Certified correlations of the spin-(1, 3/2) Heisenberg bond-alternating chain with biquadratic exchange

Each cell n ∈ ℤ has spins aₙ and bₙ of lengths 1 and 3/2 (ħ = 1), and

H = Σₙ [aₙ·bₙ + 1.5 bₙ·aₙ₊₁ − 0.2 (aₙ·bₙ)² − 0.3 (bₙ·aₙ₊₁)²].

Bound the mean of O = (bₙ·aₙ₊₁)², averaged over n, in every ground state, and then other correlations.

Bounds are rounded outwards (lower ones down, upper ones up). Widths come from the printed bounds.

The spectrum of O runs from 1 to 6.25. A matrix-product state of bond dimension χ = 48 has energy at most U = −7.2339 per cell. A ground state of H is a trial state for H + tΣₙO, so if that operator's energy is at least L(t), then t⟨O⟩ ≥ L(t) − U.

For t = 0.5, that operator is the sum of the translates of

K = a₂·b₂ + 1.5 b₁·a₂ − 0.2 (a₂·b₂)² + 0.2 (b₁·a₂)².

For total spin 2, with b₁ + a₂ of length ½, 3/2 or 5/2, the matrix is [[−71/20, 57√10/100, −3√35/50], [57√10/100, −113/50, 39√14/100], [−3√35/50, 39√14/100, 81/100]]. The lowest sectors of K begin at −2.5 for total spin 0, −3.786 for 1 and −5.047 for 2. The lowest is a root of 32λ³ + 160λ² − 70λ − 315. So ⟨O⟩ ≥ (−5.047 + 7.2339)/0.5 ≥ 4.373.

For t = −1, take

K = a₂·b₂ + 1.5 b₁·a₂ − 0.2 (a₂·b₂)² − 1.3 (b₁·a₂)².

For total spin 2, with b₁ + a₂ of length ½, 3/2 or 5/2, the matrix is [[−517/40, 57√10/100, −3√35/50], [57√10/100, −94/25, 39√14/100], [−3√35/50, 39√14/100, −513/200]]. The lowest sectors of K begin at −4 for total spin 0, −11.649 for 1 and −13.3033 for 2. So ⟨O⟩ ≤ (−13.304 + 7.2339)/(−1) ≤ 6.071.

Averaged over translations, any state's density matrix on the consecutive sites a₁, b₁, a₂, b₂, a₃, b₃ (written a₁…b₃) has equal marginals on its first and last four spins. Minimizing the energy over all such matrices, at round values of t picked with hindsight from the optimization below, gives:

t | L(t) | ⟨O⟩
−1 | −13.059 | ≤ 5.826
−0.5 | −10.091 | ≤ 5.715
−0.2 | −8.3790 | ≤ 5.726
0.1 | −6.7713 | ≥ 4.626
0.2 | −6.2706 | ≥ 4.816
0.5 | −4.918 | ≥ 4.631

With t optimized for each side (in places only coarsely), and shown rounded, the interval closes as follows. Each row rests on separate certificates, which are not printed. Widths are fractions of the operator's spectral range.

best cluster tried of each length, by L(0) | L(0) | best t found (lower, upper) | ⟨O⟩ | width | time
b₁a₂b₂ | −7.487 | 0.439, −1.106 | 4.385 to 6.068 | 32% | 0.2 s
b₁…a₃ | −7.466 | 0.44, −0.955 | 4.385 to 5.964 | 30% | 0.1 s
b₁…b₃ | −7.316 | 0.2857, −0.3896 | 4.673 to 5.724 | 20% | 0.2 s
a₁…b₃ | −7.292 | 0.2324, −0.324 | 4.823 to 5.689 | 16% | 0.5 s

Without any U, a₁…b₃ allows 1 to 6.25; with U = −5.62499 (χ = 1), 2.408 to 6.25; with U = −6.909 (χ = 2), 3.986 to 6.124; with U = −7.199 (χ = 4), 4.688 to 5.781.

The same method bounds other means. The last two columns, from the density matrix that gives L(0) and from the trial state, are uncertified.

operator | spectral range | proved on a₁…b₃ | width | at L(0) | trial state
aₙ·bₙ | 4 | −1.866 to −1.316 | 14% | −1.613 | −1.552
bₙ·aₙ₊₁ | 4 | −2.326 to −2.006 | 8.0% | −2.187 | −2.197
(aₙ·bₙ)² | 5.25 | 3.558 to 4.546 | 19% | 4.052 | 3.951
(bₙ·aₙ₊₁)² | 5.25 | 4.823 to 5.689 | 16% | 5.291 | 5.318
aₙ·aₙ₊₁ | 3 | 0.656 to 0.914 | 8.6% | 0.808 | 0.743
bₙ·bₙ₊₁ | 6 | 1.708 to 2.117 | 6.8% | 1.950 | 1.845
aₙ·bₙ₊₁ | 4 | −1.448 to −0.778 | 17% | −1.207 | −0.938
bₙ·aₙ₊₂ | 4 | −1.448 to −0.914 | 13% | −1.207 | −1.062
aₙ·aₙ₊₂ | 3 | 0.304 to 0.914 | 20% | 0.808 | 0.517

These averages over n have consequences. The spins bₙ and aₙ₊₁ are entangled for at least some n, as −2.006 < −1.5, the limit for separable states.